Forces and potentials from energy bounds for ¹A₁, ³B₂ and ¹B₂ in two electrons on charges 1, 1, 1 and 1/2 (centred triangle, R = 2 bohr)

Two electrons move in the continuum around fixed point charges: X(2), X(3) and X(4) form an equilateral triangle, at a distance R from X(1) at its centre, where R = 2. In atomic units Ĥ = h₁ + h₂ + 1/r₁₂, with h = −∇²/2 − 1/r_X(1) − 1/r_X(2) − 1/r_X(3) − (1/2)/r_X(4). Energies omit the Coulomb energy among the centres, (1/2)/2 + 2·1/2 + 2·(1/2)/3.464 + 1/3.464 ≈ 1.827. The point group is C2v, with X(1) at (0, 0, 0.29), X(2) at (0, 1.73, −0.71), X(3) at (0, −1.73, −0.71) and X(4) at (0, 0, 2.29). In each of the sectors ¹A₁ (totally symmetric), ³B₂ (transforming like y) and ¹B₂, the levels are E₀ ≤ E₁ ≤ …, with each multiplet counted once. What does an enclosure of E₀ prove about the exact state?

Bounds are rounded outwards (lower ones and ρ down, upper ones up), and the factor 2λ + 2c − s is rounded up. Relative widths come from the printed numbers.

Certified lower bounds on the levels of h include −1.7644 (1a₁), −1.3247 (1b₂), −1.1412 (2a₁) and −0.6871 (2b₂). Their sums bound the levels of Ĥ, as the repulsion is positive. Bazley's projection, 1/r₁₂ ≥ (Q r₁₂ Q)⁻¹ with Q spanned by the pairs of 38 orbitals, restores part of it:

sector | some low configurations without repulsion | Bazley's E₀ ≥ | Bazley's E₁ ≥
¹A₁ | (1a₁)² −3.5288, 1a₁ 2a₁ −2.9056, (1b₂)² −2.6494 | −2.9657 | −2.4399
³B₂ | 1a₁ 1b₂ −3.0891, 1b₂ 2a₁ −2.4659, 1a₁ 2b₂ −2.4515 | −2.7176 | −2.1571
¹B₂ | 1a₁ 1b₂ −3.0891, 1b₂ 2a₁ −2.4659, 1a₁ 2b₂ −2.4515 | −2.5699 | −2.1668

A normalized ψ of K correlated Gaussians has λ = ⟨Ĥ⟩ and r = (Ĥ − λ)ψ. Even with half its kinetic energy, h is certified to stay above −2.4. So with T the electrons' kinetic energy and any s > 0, Ĥ + c ≥ (T + s)/2 for c = 4.8 + s/2. Given ρ ≤ E₁ and μ ≥ ⟨r|(Ĥ + c)⁻¹|r⟩, the weighted Temple inequality bounds λ − E₀ by ε = μ(ρ + c)/(ρ − λ). Where Bazley's bound on E₀ is closer, ε is the distance to that. The part χ of ψ orthogonal to the exact state lies above ρ and has ⟨χ|Ĥ − E₀|χ⟩ ≤ ε, so ‖χ‖² ≤ b = ε/(ρ − λ) and ⟨χ|T|χ⟩ ≤ τ = 2ε + (2λ + 2c − s)b. By hydrogen's inequality ⟨χ|1/r|χ⟩ ≤ ‖χ‖‖∇χ‖, its 1/r₁₂ is at most √(bτ), and its Σ1/r over both electrons twice that. For an operator A ≥ 0, √⟨A⟩ obeys the triangle inequality, so the exact mean lies between the two values (√⟨ψ|A|ψ⟩ ± √⟨χ|A|χ⟩)², once the larger is divided by 1 − b. Each step is rounded outwards, with μ covering the rounding of λ, and each ± has one more unit in its last digit for the rounding of the root before it.

¹A₁ has ρ = −2.44, s = 1 and c = 5.3. Some smaller bases give:

K | λ | μ | ε | b | τ | √(T in ψ) ± √τ | exact T
32 | −2.94566 | 0.00114 | 0.00645 | 0.0128 | 0.0604 | 1.026 ± 0.247 | [0.6, 1.7]
64 | −2.946066 | 0.000159 | 0.000899 | 0.00178 | 0.00841 | 1.0261 ± 0.0919 | [0.87, 1.26]
128 | −2.946120 | 1.98×10⁻⁵ | 0.000112 | 0.000222 | 0.00105 | 1.0261 ± 0.0326 | [0.98, 1.13]

At K = 256 (100 s), λ = −2.9461262 and μ = 2.48×10⁻⁶. Rounding up, ε = 0.0000141, b = 0.0000141/0.5061262 = 2.79×10⁻⁵, τ = 2·0.0000141 + 3.71·2.79×10⁻⁵ = 0.000132 and √(bτ) = 6.07×10⁻⁵.

A | mean in ψ | its root ± √(bound in χ) | exact mean | relative width
T | 1.05293 | 1.0261 ± 0.0116 | [1.029, 1.077] | 4.6%
1/r₁₂ | 0.498252 | 0.70587 ± 0.00781 | [0.487, 0.510] | 4.6%
Σ1/r_X(1) | 1.73012 | 1.3153 ± 0.0112 | [1.700, 1.760] | 3.5%
Σ1/r_X(2) | 1.17651 | 1.0847 ± 0.0112 | [1.152, 1.202] | 4.2%
Σ1/r_X(4) | 0.82833 | 0.9101 ± 0.0112 | [0.808, 0.849] | 4.9%

³B₂ has ρ = −2.158, s = 1 and c = 5.3. Some smaller bases give:

K | λ | μ | ε | b | τ | √(T in ψ) ± √τ | exact T
32 | −2.71191 | 0.000732 | 0.00416 | 0.00752 | 0.0398 | 1.152 ± 0.201 | [0.90, 1.85]
64 | −2.712185 | 9.65×10⁻⁵ | 0.000548 | 0.000989 | 0.00524 | 1.1519 ± 0.0725 | [1.16, 1.51]
128 | −2.7122190 | 1.17×10⁻⁵ | 0.0000664 | 0.000120 | 0.000635 | 1.1519 ± 0.0253 | [1.26, 1.39]

At K = 256 (110 s), λ = −2.71222306 and μ = 1.57×10⁻⁶. Rounding up, ε = 0.00000891, b = 0.00000891/0.55422306 = 1.61×10⁻⁵, τ = 2·0.00000891 + 4.18·1.61×10⁻⁵ = 8.52×10⁻⁵ and √(bτ) = 3.71×10⁻⁵.

A | mean in ψ | its root ± √(bound in χ) | exact mean | relative width
T | 1.326928 | 1.15192 ± 0.00925 | [1.305, 1.349] | 3.3%
1/r₁₂ | 0.355534 | 0.59627 ± 0.00611 | [0.348, 0.363] | 4.2%
Σ1/r_X(1) | 1.415619 | 1.18980 ± 0.00863 | [1.395, 1.437] | 3.0%
Σ1/r_X(2) | 1.309200 | 1.14420 ± 0.00863 | [1.289, 1.330] | 3.1%
Σ1/r_X(4) | 0.721334 | 0.84931 ± 0.00863 | [0.706, 0.737] | 4.3%

¹B₂ has ρ = −2.167, s = 1 and c = 5.3. Some smaller bases give:

K | λ | μ | ε | b | τ | √(T in ψ) ± √τ | exact T
32 | −2.5493 | 0.00135 | 0.0111 | 0.0291 | 0.154 | 1.142 ± 0.394 | [0.5, 2.5]
64 | −2.54986 | 0.000180 | 0.00148 | 0.00387 | 0.0205 | 1.142 ± 0.145 | [0.99, 1.67]
128 | −2.549927 | 2.28×10⁻⁵ | 0.000187 | 0.000489 | 0.00258 | 1.1419 ± 0.0509 | [1.19, 1.43]

At K = 256 (100 s), λ = −2.5499349 and μ = 3.10×10⁻⁶. Rounding up, ε = 0.0000254, b = 0.0000254/0.3829349 = 6.64×10⁻⁵, τ = 2·0.0000254 + 4.51·6.64×10⁻⁵ = 0.000351 and √(bτ) = 0.000153.

A | mean in ψ | its root ± √(bound in χ) | exact mean | relative width
T | 1.30387 | 1.1419 ± 0.0189 | [1.261, 1.348] | 6.7%
1/r₁₂ | 0.46314 | 0.6805 ± 0.0125 | [0.446, 0.481] | 7.6%
Σ1/r_X(1) | 1.54222 | 1.2419 ± 0.0176 | [1.498, 1.587] | 5.8%
Σ1/r_X(2) | 1.19306 | 1.0923 ± 0.0176 | [1.154, 1.232] | 6.5%
Σ1/r_X(4) | 0.77723 | 0.8816 ± 0.0176 | [0.746, 0.809] | 8.1%

The total energy E is E₀ ∈ [λ − ε, λ] plus the centres' own [1.8273, 1.8274]. The virial theorem gives the force on a uniform stretch, −R dE/dR = E + ⟨T⟩:

state | E | E + ⟨T⟩ | dE/dR | the frame tends to
¹A₁ | [−1.1189, −1.1187] | [−0.0899, −0.0417] | [0.020, 0.045] | shrink
³B₂ | [−0.8850, −0.8848] | [0.4200, 0.4642] | [−0.233, −0.210] | expand
¹B₂ | [−0.7227, −0.7225] | [0.5383, 0.6255] | [−0.313, −0.269] | expand

The exact means are ordered (with overlapping ones in braces) as follows.
T: ¹A₁ < {¹B₂, ³B₂}
1/r₁₂: ³B₂ < ¹B₂ < ¹A₁
Σ1/r_X(1): ³B₂ < ¹B₂ < ¹A₁
Σ1/r_X(2): {¹A₁, ¹B₂} < ³B₂
Σ1/r_X(4): ³B₂ < {¹B₂, ¹A₁}